The lowest σ level of NBe¹⁰⁺ at R = 0.19, by local energies

In atomic units and in the 3D continuum, one electron has h = −∇²/2 − 7/r₁ − 4/r₂, with the two centres fixed 0.19 apart. Bound its lowest energy E.

Final and intermediate bounds are rounded outwards (lower ones down, upper ones up), with their coefficients and those of P rounded in the safe direction. Gaps come from the printed bounds.

1. The united atom. Giving the centres 7/11 and 4/11 of the kinetic energy makes h an average of two atoms of charge 11: E ≥ −11²/2 = −60.5.

2. Separation. Put ξ = (r₁ + r₂)/0.19, η = (r₂ − r₁)/0.19, x = (1 − η)/2 and ψ = (ξ + c)^σ·e^(βη − pξ)P(x), with σ = 2.09/(2p) − 1. Then hψ/ψ + 2p²/0.19² = (GP/P − f)/(2r₁r₂), where y = 1/(ξ + c),
f = σ[2pc + σ + 1 − 2(p(c² − 1) + cσ)y + (σ − 1)(c² − 1)y²] and GP = x(1 − x)(4(p² − β²)P + 4βP′ − P″) + (1 − 2x)((2β − 0.57)P − P′).
By Barta's inequality, P > 0 and GP ≥ P·max f prove that h is at least −2p²/R², with R the distance between the centres. P comes from the power series, and a polynomial is nonnegative on [0, 1] if its coefficients' running sums are.
At p = 0.914, σ = 2.09/1.828 − 1 ≈ 0.14333, and c = 0.94 gives f ≤ 0.4102 − 0.0081y + 0.0143y² ≤ 0.4102 for 0 < y ≤ 1/1.94.
With β = 0.3, P = 1 − 0.381x + 0.462x² has GP − 0.4102P = 0.0008 − 0.0007598x + 0.067640096x² + 1.376955312x³ − 1.377491808x⁴, with running sums 0.0008, 0.0000402, 0.067680296, 1.444635608, 0.0671438.
So E ≥ −2·0.914²/0.19² ≥ −46.2824.
At p = 0.8994, σ = 2.09/1.7988 − 1 ≈ 0.16189, and c = 0.93 gives f ≤ 0.45891 − 0.00940y + 0.01834y² ≤ 0.45897 for 0 < y ≤ 1/1.93.
With β = 0.3, P = 1 − 0.429x + 0.4067x² − 0.0364x³ + 0.0532x⁴ has GP − 0.45897P = 0.00003 + 0.00010957x + 0.00060912324x² − 0.000700512592x³ + 0.155548349936x⁴ − 0.000890942976x⁵ − 0.152986252608x⁶, with running sums 0.00003, 0.00013957, 0.00074869324, 0.000048180648, 0.155596530584, 0.154705587608, 0.001719335.
So E ≥ −2·0.8994²/0.19² ≥ −44.8156.
At p = 0.8981, σ = 2.09/1.7962 − 1 ≈ 0.16357, and c = 0.929 gives f ≤ 0.46327 − 0.00947y + 0.01874y² ≤ 0.46340 for 0 < y ≤ 1/1.929.
With β = 0.2, P = 1 − 0.6334x + 0.5085x² − 0.1306x³ + 0.0664x⁴ − 0.0077x⁵ + 0.0044x⁶ has GP − 0.46340P = 0.00001x + 0.000729425704x² + 0.000419337036x³ + 0.000263899396x⁴ − 0.00115893532x⁵ + 0.004099657996x⁶ + 0.017478646724x⁷ − 0.013491871536x⁸, with running sums 0, 0.00001, 0.000739425704, 0.00115876274, 0.001422662136, 0.000263726816, 0.004363384812, 0.021842031536, 0.00835016.
So E ≥ −2·0.8981²/0.19² ≥ −44.6861.

3. A trial state. Take e^(−0.84ξ)Y with Y = 1 + 0.34η + 0.2η². The volume element is (ξ² − η²)dξ dη. So for charges Z₁ and Z₂ and a decay rate w in ξ, ⟨h⟩ = 2⟨w²(ξ² − 1) + (1 − η²)Y′²/Y² − R(Z₁ + Z₂)ξ − R(Z₁ − Z₂)η⟩/(R²⟨ξ² − η²⟩), with separate averages over ξ and η. The weight e^(−1.68ξ) on ξ > 1 gives ⟨ξ⟩ = 67/42 and ⟨ξ²⟩ = 2557/882. Also
Y² = 1 + 0.68η + 0.5156η² + 0.136η³ + 0.04η⁴ and (1 − η²)Y′² = 0.1156 + 0.272η + 0.0444η² − 0.272η³ − 0.16η⁴.
The weight Y² has mean 8849/7500 on |η| < 1, and gives ⟨η⟩ = 1904/8849, ⟨η²⟩ ≈ 0.3747607 and ⟨(1 − η²)Y′²/Y²⟩ = 738/8849. So
⟨h⟩ ≈ 2(0.84²·1.899093 + 0.08339925 − 2.09·1.595238 − 0.57·0.2151656)/(0.19²(2.899093 − 0.3747607)), and ⟨h⟩ ≤ −44.6247.

Result: −44.6861 ≤ E ≤ −44.6247. Relative to the trial state's total binding, 44.6247, the gaps are 35.6% (united atom), 3.7% (P of degree 2), 0.43% (P of degree 4) and 0.14% (P of degree 6). Numerical separation gives −44.6430 (uncertified), 0.0431 above the lower bound and 0.0183 below the upper. At p = 0.8981, the best functions of ξ and η would have max f ≈ 0.462655 and min GP/P ≈ 0.464608 (uncertified), where the proof has 0.46340 for both.
With the centres' own energy 28/0.19, the total lies between 102.6823 and 102.7438, at least 127.1823 above the separated limit −49/2.

Second case. One electron has h = −∇²/2 − 7/r₁ − 4/r₂, with the two centres fixed 0.32 apart.

1. The united atom. As in the last case.

2. Separation. Put ξ = (r₁ + r₂)/0.32, η = (r₂ − r₁)/0.32, x = (1 − η)/2 and ψ = (ξ + c)^σ·e^(βη − pξ)P(x), with σ = 3.52/(2p) − 1. Then hψ/ψ + 2p²/0.32² = (GP/P − f)/(2r₁r₂), where y = 1/(ξ + c),
f = σ[2pc + σ + 1 − 2(p(c² − 1) + cσ)y + (σ − 1)(c² − 1)y²] and GP = x(1 − x)(4(p² − β²)P + 4βP′ − P″) + (1 − 2x)((2β − 0.96)P − P′).
At p = 1.47, σ = 3.52/2.94 − 1 ≈ 0.19728, and c = 0.9 gives f ≤ 0.759 + 0.041y + 0.031y² ≤ 0.790 for 0 < y ≤ 1/1.9.
With β = 0.6, P = 1 − 0.6x + 1.1x² has GP − 0.790P = 0.05 + 0.0136x + 1.47724x² + 6.43812x³ − 7.92396x⁴, with running sums 0.05, 0.0636, 1.54084, 7.97896, 0.055.
So E ≥ −2·1.47²/0.32² = −21609/512 ≥ −42.2051.
At p = 1.399, σ = 3.52/2.798 − 1 ≈ 0.25804, and c = 0.92 gives f ≤ 0.9889 − 0.0116y + 0.0295y² ≤ 0.9909 for 0 < y ≤ 1/1.92.
With β = 0.5, P = 1 − 0.951x + 0.962x² − 0.294x³ + 0.258x⁴ has GP − 0.9909P = 0.0001 + 0.0011099x + 0.006317596x² − 0.001893348x³ + 0.189209976x⁴ + 1.684859808x⁵ − 1.761831432x⁶, with running sums 0.0001, 0.0012099, 0.007527496, 0.005634148, 0.194844124, 1.879703932, 0.1178725.
So E ≥ −2·1.399²/0.32² ≥ −38.2266.
At p = 1.3916, σ = 3.52/2.7832 − 1 ≈ 0.26473, and c = 0.92 gives f ≤ 1.01267 − 0.01577y + 0.02990y² ≤ 1.01267 for 0 < y ≤ 1/1.92.
With β = 0.5, P = 1 − 0.9727x + 0.9303x² − 0.3208x³ + 0.2237x⁴ − 0.0177x⁵ + 0.0326x⁶ has GP − 1.01267P = 0.00003 + 0.000318349x + 0.000307940152x² + 0.00083139872x³ − 0.001195901464x⁴ + 0.00142737868x⁵ + 0.278573737264x⁶ − 0.054474027328x⁷ − 0.219926193024x⁸, with running sums 0.00003, 0.000348349, 0.000656289152, 0.001487687872, 0.000291786408, 0.001719165088, 0.280292902352, 0.225818875024, 0.005892682.
So E ≥ −2·1.3916²/0.32² ≥ −37.8233.

3. A trial state. Take e^(−1.3ξ)Y with Y = 1 + 0.6η + 0.5η² + 0.2η³. The weight e^(−2.6ξ) on ξ > 1 gives ⟨ξ⟩ = 18/13 and ⟨ξ²⟩ = 349/169. Also
Y² = 1 + 1.2η + 1.36η² + η³ + 0.49η⁴ + 0.2η⁵ + 0.04η⁶ and (1 − η²)Y′² = 0.36 + 1.2η + 1.36η² − 1.36η⁴ − 1.2η⁵ − 0.36η⁶.
The weight Y² has mean 16349/10500 on |η| < 1, and gives ⟨η⟩ = 6600/16349, ⟨η²⟩ = 21413/49047 and ⟨(1 − η²)Y′²/Y²⟩ = 5144/16349. So
⟨h⟩ ≈ 2(1.3²·1.0650888 + 0.31463698 − 3.52·1.3846154 − 0.96·0.40369442)/(0.32²(2.0650888 − 0.43658124)), and ⟨h⟩ ≤ −37.7401.

Result: −37.8233 ≤ E ≤ −37.7401. Relative to the trial state's total binding, 37.7401, the gaps are 60.3% (united atom), 11.8% (P of degree 2), 1.3% (P of degree 4) and 0.22% (P of degree 6). Numerical separation gives −37.7524 (uncertified). At p = 1.3916, the best functions of ξ and η would have max f ≈ 1.011657 and min GP/P ≈ 1.017595 (uncertified), where the proof has 1.01267 for both.
With the centres' own energy 28/0.32, the total lies between 49.6767 and 49.7599, at least 74.1767 above the separated limit −49/2.